Sharing out the kinetic energy in He₆H¹²⁺ as a piece of the face-centred cubic lattice

Nuclei 1–7, of charges 2, 2, 2, 1, 2, 2, 2, are fixed at (0,1,1), (1,1,0), (2,0,0), (2,1,1), (2,2,0), (3,1,0) and (4,1,1), in units of 0.5/√2. An electron in ℝ³, at distances r₁, …, r₇ from them, has H = −½Δ − 2/r₁ − 2/r₂ − 2/r₃ − 1/r₄ − 2/r₅ − 2/r₆ − 2/r₇ in atomic units. How well do fragments of fewer than 7 nuclei bound its ground energy E from below?

Bounds are rounded outwards (lower ones down, upper ones up). Gaps, and the percentages of them closed, come from the printed bounds.

The point group C₂v makes the sites within {1,7}, {2,6} and {3,5} equivalent. The distances are
site | to 1 | to 2 | to 3 | to 4 | to 5 | to 6 | to 7
1 | 0 | 0.5 | 0.866 | 0.707 | 0.866 | 1.12 | 1.41
2 | 0.5 | 0 | 0.5 | 0.5 | 0.5 | 0.707 | 1.12
3 | 0.866 | 0.5 | 0 | 0.5 | 0.707 | 0.5 | 0.866
4 | 0.707 | 0.5 | 0.5 | 0 | 0.5 | 0.5 | 0.707

If H is an average of Hamiltonians with charges on fewer sites, E is at least the average of their ground energies, since H's ground state is a trial state for each of these fragments. If each fragment's weight is shared among its images under C₂v, it's enough to match the total charges 4 on {1,7}, 4 on {2,6}, 4 on {3,5} and 1 on {4}. Single atoms do best with charge 13 each and the weights 4/13, 4/13, 4/13 and 1/13, which gives E ≥ −84.5. For more sites, a search with linear programs picks weights, and charges in steps of 1. Beyond pairs it skips some sets of sites, favouring the most spread out. Pairs are certified in spheroidal coordinates, larger fragments by Birman–Schwinger.

With nearest-neighbour pairs:
−½Δ − 8/r₁ − 5/r₂ (sites 0.5 apart) ≥ −42.36, weight 1/2
−½Δ − 5/r₂ − 8/r₃ (sites 0.5 apart) ≥ −42.36, weight 3/10
−½Δ − 8/r₃ − 5/r₄ (sites 0.5 apart) ≥ −42.36, weight 1/5
The charges add up: (1/2)(8) = 4 on {1,7}; (1/2)(5) + (3/10)(5) = 4 on {2,6}; (3/10)(8) + (1/5)(8) = 4 on {3,5}; (1/5)(5) = 1 on {4}. So E ≥ −(1/2)(42.36) − (3/10)(42.36) − (1/5)(42.36) ≥ −42.36.

With all pairs:
−½Δ − 7/r₁ − 7/r₄ (sites 0.707 apart) ≥ −35.64, weight 1/7
−½Δ − 6/r₁ − 6/r₆ (sites 1.12 apart) ≥ −23.62, weight 1/2
−½Δ − 7/r₂ − 7/r₆ (sites 0.707 apart) ≥ −35.64, weight 1/14
−½Δ − 7/r₃ − 7/r₅ (sites 0.707 apart) ≥ −35.64, weight 2/7
The charges add up: (1/7)(7) + (1/2)(6) = 4 on {1,7}; (1/2)(6) + (1/14)(14) = 4 on {2,6}; (2/7)(14) = 4 on {3,5}; (1/7)(7) = 1 on {4}. So E ≥ −(1/7)(35.64) − (1/2)(23.62) − (1/14)(35.64) − (2/7)(35.64) ≥ −29.63.

With triples:
−½Δ − 4/r₁ − 4/r₂ − 5/r₆ (sites 0.5, 1.12, 0.707 apart) ≥ −24.17, weight 10/39
−½Δ − 4/r₁ − 4/r₃ − 4/r₅ (sites 0.866, 0.866, 0.707 apart) ≥ −20.30, weight 2/39
−½Δ − 5/r₁ − 5/r₃ − 5/r₅ ≥ −27.51, weight 14/39
−½Δ − 4/r₁ − 3/r₄ − 4/r₆ (sites 0.707, 1.12, 0.5 apart) ≥ −19.17, weight 19/78
−½Δ − 4/r₂ − 3/r₄ − 4/r₆ (sites 0.5, 0.707, 0.5 apart) ≥ −22.45, weight 7/78
The charges add up: (10/39)(4) + (2/39)(4) + (14/39)(5) + (19/78)(4) = 4 on {1,7}; (10/39)(9) + (19/78)(4) + (7/78)(8) = 4 on {2,6}; (2/39)(8) + (14/39)(10) = 4 on {3,5}; (19/78)(3) + (7/78)(3) = 1 on {4}. So E ≥ −(10/39)(24.17) − (2/39)(20.30) − (14/39)(27.51) − (19/78)(19.17) − (7/78)(22.45) ≥ −23.80.

With quadruples:
−½Δ − 3/r₁ − 3/r₂ − 2/r₄ − 4/r₆ (sites 0.5, 0.707, 1.12, 0.5, 0.707, 0.5 apart) ≥ −21.33, weight 1/23
−½Δ − 3/r₁ − 3/r₂ − 3/r₄ − 4/r₆ ≥ −24.15, weight 7/23
−½Δ − 4/r₁ − 3/r₃ − 3/r₅ − 3/r₆ (sites 0.866, 0.866, 1.12, 0.707, 0.5, 0.5 apart) ≥ −21.76, weight 12/23
−½Δ − 3/r₁ − 3/r₃ − 3/r₅ − 3/r₇ (sites 0.866, 0.866, 1.41, 0.707, 0.866, 0.866 apart) ≥ −17.28, weight 2/23
−½Δ − 4/r₁ − 4/r₃ − 4/r₅ − 4/r₇ ≥ −25.03, weight 1/23
The charges add up: (1/23)(3) + (7/23)(3) + (12/23)(4) + (2/23)(6) + (1/23)(8) = 4 on {1,7}; (1/23)(7) + (7/23)(7) + (12/23)(3) = 4 on {2,6}; (12/23)(6) + (2/23)(6) + (1/23)(8) = 4 on {3,5}; (1/23)(2) + (7/23)(3) = 1 on {4}. So E ≥ −(1/23)(21.33) − (7/23)(24.15) − (12/23)(21.76) − (2/23)(17.28) − (1/23)(25.03) ≥ −22.23.

All 7 nuclei together, with 12 Sturmian shells each, give −21.200 ≤ E ≤ −21.185 in 1.9 s. Gaps are measured from −21.185.
fragments | site sets tried | lower | gap/(−E) | previous gap closed | added time
atoms | 4 | −84.5 | 299% | – | –
nearest-neighbour pairs | 4 | −42.36 | 100% | 67% | 0.3 s
all pairs | 10 | −29.63 | 40% | 60% | 0.6 s
triples | 12 | −23.80 | 12% | 69% | 19 s
quadruples | 9 | −22.23 | 4.9% | 60% | 33 s

By weight, the chosen pairs are 0.914 apart, against 0.712 over all 21 pairs. Searching again without one pair and its equivalents takes −29.63 to −30.80 for {3,5}, −30.38 for {1,6}, −29.79 for {1,4} and −29.71 for {2,6}. The pair bound lets each fragment choose its own state, with these uncertified moments:
state | ⟨−½Δ⟩ | ⟨1/r⟩ at 1,7 | ⟨1/r⟩ at 2,6 | ⟨1/r⟩ at 3,5 | ⟨1/r⟩ at 4
{1,4}, charges 7, 7 | 21.6 | 4.09 | – | – | 4.09
{1,6}, charges 6, 6 | 17.0 | 3.38 | 3.38 | – | –
{2,6}, charges 7, 7 | 21.6 | – | 4.09 | – | –
{3,5}, charges 7, 7 | 21.6 | – | – | 4.09 | –
all 7 | 5.8 | 1.36 | 2.42 | 2.34 | 2.49
On average they pay 19.3 of kinetic energy for 48.9 of attraction, where the real state pays 5.8 for 27.0.